A moment bootstrap for the t–J–V model on a chain with four-rings and four sites per cell at n = 3/4

Spin-½ electrons move on an infinite one-dimensional lattice with sites A, B, C and D in each cell, and the operators c are projected so that no site is doubly occupied. Each cell's bonds, with the far end's cell offset in brackets, are of two types:
  α: A–C, B–C, A–C(1), B–C(1)
  β: A–D, B–D
Coordination numbers are 3 for A and B, 4 for C, and 2 for D.

  H = Σ_bonds [−t T_ij + V n_i n_j + J(S_i·S_j − (1/4) n_i n_j)],

with T_ij = Σ_σ (c†_iσ c_jσ + h.c.), n_i = n_i↑ + n_i↓ and S_i the spin at i. Here t = 1, V = 2 and J = 0.3. There are n = 3/4 electrons per site, or 3 per cell, and e is the ground-state energy per site. Which families of operators raise the lower bound on e most?

Bounds on e are rounded outwards (lower ones down, upper ones up). Gaps and percentages come from the rounded bounds.

For any operators O_a, the matrix ⟨O_a† O_b⟩ is positive semidefinite. The expectation values (moments) of a ground state averaged over the symmetries of H obey this. So the least energy of all symmetric moments that do, and that have the given density, is a lower bound, which a sum of squares certifies. Sites are named by position, so B1 is site B of cell 1. The equations of motion
  [c↑(A0), H] = −[c↑(C0) + c↑(D0) + c↑(C1)] + 1.925 [n(C0) + n(D0) + n(C1)] c↑(A0) + 0.15([S(C0) + S(D0) + S(C1)]·σ c(A0))↑ + 0.5 n(A0) [c↑(C0) + c↑(D0) + c↑(C1)] − (S(A0)·σ [c(C0) + c(D0) + c(C1)])↑,
  [c↑(C1), H] = −[c↑(A0) + c↑(B0) + c↑(A1) + c↑(B1)] + 1.925 [n(A0) + n(B0) + n(A1) + n(B1)] c↑(C1) + 0.15([S(A0) + S(B0) + S(A1) + S(B1)]·σ c(C1))↑ + 0.5 n(C1) [c↑(A0) + c↑(B0) + c↑(A1) + c↑(B1)] − (S(C1)·σ [c(A0) + c(B0) + c(A1) + c(B1)])↑,
  [c↑(D0), H] = −[c↑(A0) + c↑(B0)] + 1.925 [n(A0) + n(B0)] c↑(D0) + 0.15([S(A0) + S(B0)]·σ c(D0))↑ + 0.5 n(D0) [c↑(A0) + c↑(B0)] − (S(D0)·σ [c(A0) + c(B0)])↑
suggest which O to try, with σ the Pauli matrices.

Positive density matrices on single bonds, kept throughout, give e ≥ 0.2913. At that optimum the amplitudes g = ⟨c†_i↑ c_j↑⟩ around site C have Σg² = 4 × 0.168² ≈ 0.113, within Pauli's limit ⟨n↑⟩(1 − ⟨n↑⟩) = 0.1995 × 0.8005 ≈ 0.160. Operators are taken from windows: those of radius 0 to 3, counted in bonds, around the sites A0 C0 hold 2, 7, 11 and 15 sites. Taking as O every c_i and c†_i in the largest window gives 0.3863. That optimum has Σg² = 4 × 0.1417² ≈ 0.080. The site is empty, spin up or spin down with probabilities 0.558, 0.221 and 0.221, and Cauchy–Schwarz limits Σg² to 0.558 × 0.221 ≈ 0.123. With windows of radius 0, 1, 2 and 3 this bound is 0.2913, 0.3515, 0.3801 and 0.3863.

Upper bounds come from trial states. Uncorrelated sites, filled at random, have energy 2079/1280. A Fermi sea with one fixed spin direction on each site (a net spin of 0.12 per site) gives e ≤ 0.7298. Matrix-product states of bond dimension 16, 40 and 100 give e ≤ 0.6815, 0.6811 and 0.6810. A gap is the distance from a lower bound to 0.6810, relative to the energy 2079/1280 − 0.6810 ≈ 0.9432 gained over the uncorrelated sites.

Each round now tries every remaining family and keeps the best. One-site operators fill the window of radius 2, and the others that of radius 1, which has 8 bonds. Here a pair i, j is a bond; a triple i, j, k is any three connected sites; l is two bonds from i; ñ_i = n_i − 2/3. Adjoints and all spin components are included. The 5-site ρ is the density matrix of the sites A0 B0 C0 D0 C1. A ground state also has ⟨[H, O]⟩ = 0, which is tried for number-conserving O of low degree whose equation needs no new moments. Trials above a size limit were skipped. Each entry is the rise of the rounded lower bound, in percent of the distance 0.2947 from 0.3863 to the upper bound, and 0 stands for anything under 0.05.
family | new moments at first | round 1 | round 2 | round 3 | round 4 | round 5
{n_i, S_i, c†_i c_j} | 100 | 38.1 | 0.4 | 0.1 | 0 | not tried
c_i c_j | 24 | 0 | 0 | 0 | 0 | 0
ñ_i c_j | 83 | 34.2 | 1.8 | 0.9 | kept | kept
S_i c_j | 108 | 57.2 | 1.8 | 0.7 | 0.8 | kept
S_i S_j | 27 | 6.4 | 0 | 0 | 0 | 0
c†_i c_j c_k | 717 | 15.5 | 2.0 | kept | kept | kept
ñ_i ñ_j c_k | 331 | 42.0 | 1.0 | not tried | not tried | not tried
c_i c_j c_k | 286 | 0 | 0 | 0.3 | 0.1 | not tried
c_i c_l | 43 | 0 | 0 | 0 | 0 | 0
ñ_i c_l | 107 | 0.1 | 0 | 0.4 | 0.4 | not tried
S_i c_l | 156 | 0.6 | 1.1 | 0.6 | 0.7 | not tried
5-site ρ | 193 | 91.9 | kept | kept | kept | kept
⟨[H, O]⟩ = 0 | 0 | no equations | 0 | 0 | 0.1 | 0.1
Most of what S_i c_j offered in round 1 is also supplied by 5-site ρ. Most of what ñ_i ñ_j c_k offered in round 1 is also supplied by 5-site ρ.

In the ladder each row adds to those above it. The last columns are some uncertified means at one optimum. Sums and limits use their unrounded values.
added | moments | largest matrix | seconds for this solve alone | lower bound | gap | T_ij on α | n_i n_j on α | T_ij on β | S_i·S_j on β | n_i n_j on β | Σg² | its Cauchy–Schwarz limit
bonds only | 9 | 2 | <0.1 | 0.2913 | 41% | 0.672 | 0.211 | 0.133 | −0.592 | 0.789 | 0.113 | 0.120
c_i | 30 | 15 | <0.1 | 0.3863 | 31% | 0.567 | 0.257 | 0.230 | −0.557 | 0.743 | 0.080 | 0.123
5-site ρ | 223 | 30 | 0.2 | 0.6572 | 2.5% | 0.484 | 0.220 | 0.039 | −0.169 | 0.822 | 0.058 | 0.114
c†_i c_j c_k | 834 | 99 | 3 | 0.6631 | 1.9% | 0.402 | 0.154 | 0.027 | −0.383 | 0.881 | 0.040 | 0.089
ñ_i c_j | 970 | 115 | 5 | 0.6657 | 1.6% | 0.394 | 0.149 | 0.030 | −0.395 | 0.885 | 0.039 | 0.087
S_i c_j | 1186 | 131 | 7 | 0.6681 | 1.4% | 0.384 | 0.144 | 0.029 | −0.408 | 0.890 | 0.037 | 0.084
⟨[H, O]⟩ = 0 | 1186 | 131 | 5 | 0.6684 | 1.3% | 0.384 | 0.142 | 0.025 | −0.409 | 0.892 | 0.037 | 0.083
A spin with four neighbours has Σ_j S_i·S_j ≥ −1.5. In the row 'c_i', site C holds a spin with probability 0.442, which allows −0.663, yet the sum is −0.770. The later rows respect this to 0.01 at that site.

From the bound 0.6684 after round 5, leaving out c_i costs 0.0050; c†_i c_j c_k costs 0.0042; ñ_i c_j costs 0.0030; S_i c_j costs 0.0025; 5-site ρ costs 0.0023; ⟨[H, O]⟩ = 0 costs 0.0003.

The gap 0.0126 of the best bound splits among the terms of H by the difference of their uncertified means:
term | coefficient per site | mean in the bound | in the best trial state | part of the gap
T_ij on α bonds | −1 | 0.3838 | 0.3396 | 0.0442
S_i·S_j on α bonds | 0.3 | −0.0190 | −0.0079 | 0.0033
n_i n_j on α bonds | 1.925 | 0.1421 | 0.1106 | −0.0606
T_ij on β bonds | −0.5 | 0.0255 | 0.0165 | 0.0045
S_i·S_j on β bonds | 0.15 | −0.4095 | −0.4602 | −0.0076
n_i n_j on β bonds | 0.9625 | 0.8920 | 0.9219 | 0.0288

Result: 0.6684 ≤ e ≤ 0.6810, a gap of 1.3%. The best mean-field energy found, 0.7298, is too high by 0.0488 to 0.0614.